How strongly can an electron–hole liquid bind?

Electrons of charge −1 and principal masses 1, 1 and 20 neutralize holes of charge 1 and principal masses 0.5, 0.5 and 5, in three dimensions, with Coulomb forces, in Hartree units. Both are fermions, whose numbers of flavours (spins and valleys, electrons first) are (1, 2), (6, 1), (8, 4), (8, 8) or (12, 4). We bound e, the least energy per hole over all numbers of particles.

The ratios of lower to upper bounds come from the printed numbers, and are rounded up.

Freeze one species, and let the other, with ν flavours and density ρ, move among them. By the Lieb–Thirring inequality its kinetic energy is at least K∫ρ^(5/3), with K = 0.3(6π²/(1.456ν))^(2/3)/m, where the geometric mean mass m is 2.715 for electrons and 1.078 for holes. Each step is rounded to the safe side.

Baxter's inequality bounds the whole Coulomb energy by −pΣ1/Dᵢ, Dᵢ being a moving particle's distance to the nearest frozen one, and p = 3. Add and subtract μ for each moving particle. Minimizing over ρ, the well (p/r − μ)₊ around each frozen particle costs at most w/√μ, with w = (π²/2)(0.6/K)^(3/2)p³. So e ≥ −μ − w/√μ.

Flavours | (1, 2) | (6, 1) | (8, 4) | (8, 8) | (12, 4)
electrons move: K | 1.306 | 0.3957 | 0.3267 | 0.3267 | 0.2493
w | 41.50 | 248.8 | 331.7 | 331.7 | 497.5
best μ | 7.55 | 24.9 | 30.2 | 30.2 | 39.6
e ≥ | −22.7 | −74.8 | −90.6 | −90.6 | −119
holes move: K | 2.073 | 3.291 | 1.306 | 0.8228 | 1.306
w | 20.75 | 10.38 | 41.50 | 82.97 | 41.50
best μ | 4.76 | 3.00 | 7.55 | 12.0 | 7.55
e ≥ | −14.3 | −9.00 | −22.7 | −36.0 | −22.7

Thomas–Fermi theory keeps the screening. By Teller's theorem its molecules lie above their separate atoms. For an atom of charge z, any screened potential zχ(br)/r with χ(0) = 1 gives E ≥ −1.6π(0.6/K)^(3/2)z^(5/2)I/√b − z²bJ/2, with I = ∫χ^(5/2)dy/√y and J = ∫χ′²dy. The best b turns that into −cz^(7/3)/K.

χ(y) | I, a Beta function | J | c ≤
(1 − y)⁵, cut at 1 | B(1/2, 27/2) = 0.4869 | 25/9 | 2.298
(1 − y)⁶, cut at 1 | B(1/2, 16) = 0.4466 | 36/11 | 2.291
(1 + y)^(−5/2) | B(1/2, 23/4) = 0.7554 | 25/24 | 2.221
(1 + y)^(−9/2) | B(1/2, 43/4) = 0.5469 | 81/40 | 2.235

By the Lieb–Oxford inequality, exchange and correlation gain at most 1.64∫ρ^(4/3). A share x of the kinetic energy caps that at 1.64²/(4xK) for each moving particle. So e ≥ −a/(1 − x) − s/x, which at best is −(√a + √s)², with the atoms' a = 2.221/K and s = 0.6724/K. Finally, split H = (T₁ + θV) + (T₂ + (1 − θ)V) to use both kinetic energies. Bounds −A and −B go with the coupling's square, so e ≥ −θ²A − (1 − θ)²B, or −AB/(A + B) at best.

Flavours | (1, 2) | (6, 1) | (8, 4) | (8, 8) | (12, 4)
electrons move: a | 1.701 | 5.613 | 6.799 | 6.799 | 8.909
s | 0.5149 | 1.700 | 2.059 | 2.059 | 2.698
e ≥ | −4.09 | −13.5 | −16.4 | −16.4 | −21.5
holes move: a | 1.072 | 0.6749 | 1.701 | 2.700 | 1.701
s | 0.3244 | 0.2044 | 0.5149 | 0.8173 | 0.5149
e ≥ | −2.58 | −1.63 | −4.09 | −6.49 | −4.09
electrons' θ, by Teller | 0.39 | 0.11 | 0.20 | 0.28 | 0.16
e ≥, both, by Baxter | −8.78 | −8.04 | −18.2 | −25.8 | −19.1
e ≥, both, by Teller | −1.59 | −1.46 | −3.28 | −4.65 | −3.44

From above, distant excitons with a spherical 1s orbital and the direction-averaged reduced mass 0.48 give e ≤ −0.2400. Fermi seas at hole density n give tn^(2/3) − un^(1/3), or −u²/(4t) at best.

Flavours | (1, 2) | (6, 1) | (8, 4) | (8, 8) | (12, 4)
t, kinetic | 4.345 | 4.740 | 2.099 | 1.478 | 2.000
u, exchange | 1.442 | 1.263 | 0.9155 | 0.8071 | 0.8663
e ≤, seas | −0.119 | −0.0841 | −0.0998 | −0.110 | −0.0938
best lower/best upper | 6.63 | 6.09 | 13.7 | 19.4 | 14.4

So the matter is stable, and its binding is known to within a factor that runs from 6.09 to 19.4.